Band minimum with Rashba spin–orbit coupling and a Zeeman term, in a rectangular lattice with plane group p2mm

A spin-½ particle in the infinite plane has H = p² + 0.6 p₁σy − 0.6 p₂σx + 0.05 σz + V, where p₁ and p₂ are the components of −i∇ along ∇x and across it (on the side of ∇y), and

V = −0.2 C₁ + 0.2 C₂ − 0.3 C₃
C₁ = cos x
C₂ = cos y
C₃ = cos x cos y

The coordinates are the phases bᵢ·r of the cell's reciprocal basis, so ∇² = ∂x² + 1.5∂y², with energies in units of ħ²b₁²/2m. Reciprocal vectors G = (h, j) have integer entries, and |G|² = h² + 1.5j². Bound its least energy E₁ over all Bloch vectors.

Bounds are rounded outwards (lower ones down, upper ones up), and squared distances are rounded up. Percentages come from the printed numbers.

Term by term V ≥ −(0.2×1 + 0.2×1 + 0.3×1) = −0.7, and subdividing the cell proves V ≥ v = −0.301. First bound E₀, the least energy of p² + V, whose eigenfunction is positive and so fully symmetric.

function | t = p² | mean square
f₁ = 1 | 0 | 1
f₂ = cos x | 1 | 1/2
f₃ = cos y | 1.5 | 1/2
f₄ = cos x cos y | 2.5 | 1/4
f₅ = cos 2x | 4 | 1/2
f₆ = cos 2x cos y | 5.5 | 1/4

C₁f₁ = f₂
C₂f₁ = f₃
C₃f₁ = f₄
Vf₁ = −0.2 f₂ + 0.2 f₃ − 0.3 f₄
C₁f₂ = (1/2) f₁ + (1/2) f₅
C₂f₂ = f₄
C₃f₂ = (1/2) f₃ + (1/2) f₆
Vf₂ = −0.1 f₁ − 0.15 f₃ + 0.2 f₄ − 0.1 f₅ − 0.15 f₆

Orthogonal to f₁ and f₂, p² + V ≥ t + v ≥ 1.5 − 0.301 = 1.199. So E = −0.04 is a lower bound if the Schur complement of p² + V − E on f₁ and f₂ is nonnegative. Each other function lowers that by at most the product of its couplings over t + v − E, which leaves [[a, b], [b, c]], with
a = 0.04 − 0.02/1.239 − 0.0225/2.239 ≥ 0.0138
c = 0.52 − 0.01125/1.239 − 0.01/2.239 − 0.005/3.739 − 0.005625/5.239 ≥ 0.504
|b| = |−0.1 + 0.015/1.239 + 0.015/2.239| ≤ 0.0812
As a > 0 and ac ≥ b², E₀ ≥ −0.04. From above, f₁ + u f₂ has energy (−0.2 u + 0.5 u²)/(1 + 0.5 u²), and u = 0.2 gives E₀ ≤ −0.019. More functions give −0.0351 ≤ E₀ ≤ −0.0350.

Without V the least energy is min [p² − √(0.36 p² + 0.0025)] = −349/3600, so E₁ ≥ −0.398. Multiplying the minimizing spinor plane wave by that eigenfunction gives E₁ ≤ E₀ − 349/3600 ≤ −0.131. Completing squares, H = (p₁ + 0.3σy)² + (p₂ − 0.3σx)² − 0.18 + 0.05σz + V. A gauge field, even a matrix one, can't bring the kinetic energy below that of the spinor's modulus, so this diamagnetic inequality gives E₁ ≥ E₀ − 0.18 − 0.05 ≥ −0.266. Or give a share s of p² to the spin terms and the rest to V, and add the two parts' least energies. These rows include the best of s = 0.1, 0.2, …, 0.9:

s | spin part ≥ | lattice part ≥ | E₁ ≥
0.5 | −0.184 | −0.059 | −0.243
0.7 | −0.134 | −0.080 | −0.214
0.9 | −0.107 | −0.126 | −0.233

V's symmetries, with the spin turned to match and time reversed for each reflection, leave 1/4 of the zone, a quadrilateral with corners Γ = (0, 0), X = (1/2, 0), Y = (0, 1/2) and S = (1/2, 1/2). Keep 82 spinor waves, and use H ≥ p² − 0.6 |p| − 0.351 on the rest, with |p| ≥ |G| − max |k|, in a Schur complement at energy 0.7, to get a lower matrix. Cut the domain into cells, and let μ be the lower matrix's least eigenvalue at k, which is at most the lowest band there. For any point c, μ − |k − c|² is concave in k, so its least value at the corners bounds the whole cell. With rounded entries, eight triangles give E₁ ≥ −0.161:

corners | μ there | c | squared distance to c | least difference
Γ, (0, 1/4), (1/4, 1/4) | −0.094, −0.137, −0.130 | (0.11, 0.18) | 0.061, 0.020, 0.027 | −0.157
Γ, (1/4, 0), (1/4, 1/4) | −0.094, −0.135, −0.130 | (0.21, 0.12) | 0.066, 0.024, 0.027 | −0.160
(0, 1/4), Y, (1/4, 1/4) | −0.137, −0.047, −0.130 | (0.11, 0.25) | 0.013, 0.106, 0.020 | −0.153
(1/4, 0), (3/8, 1/8), (1/4, 1/4) | −0.135, −0.128, −0.130 | (0.25, 0.12) | 0.022, 0.016, 0.026 | −0.157
(1/4, 0), X, (3/8, 1/8) | −0.135, −0.107, −0.128 | (0.32, 0.04) | 0.008, 0.035, 0.014 | −0.143
(1/4, 1/4), Y, S | −0.130, −0.047, 0.038 | (0.19, 0.31) | 0.009, 0.091, 0.151 | −0.139
(1/4, 1/4), X, (1/2, 1/4) | −0.130, −0.107, −0.093 | (0.36, 0.14) | 0.031, 0.049, 0.038 | −0.161
(1/4, 1/4), (1/2, 1/4), S | −0.130, −0.093, 0.038 | (0.3, 0.25) | 0.003, 0.040, 0.134 | −0.133

Ritz's value at about (0.195, 0.180), found by the bisection below, gives E₁ ≤ −0.138169. The slack is the distance to the best upper bound, as a share of E₀ − E₁ ≈ 0.103. Now bisect the worst cell repeatedly, each half keeping its parent's bound if that is better. Here the corner values and distances aren't rounded.

method | E₁ ≥ | slack | time
diamagnetic | −0.266 | 124% | –
sharing, s = 0.7 | −0.214 | 74% | –
two triangles | −0.199 | 59% | 10 ms
eight triangles | −0.158 | 19% | 50 ms
30 triangles | −0.1406 | 2.4% | 0.2 s
120 triangles | −0.138191 | 0.021% | 0.9 s

So −0.138191 ≤ E₁ ≤ −0.138169. At Γ the band is at least −0.094, so the minimum isn't there. The spin terms gain between 1.06 and 1.07 times what they do without V. At other couplings:

spin–orbit terms times | E₀ − E₁ | without V | a near-best k
0.5 | [0.051, 0.052] | 0.050 | (0, 0)
1 | [0.103, 0.104] | 0.097 | (0.20, 0.18)
1.5 | [0.234, 0.235] | 0.206 | (0.50, 0.21)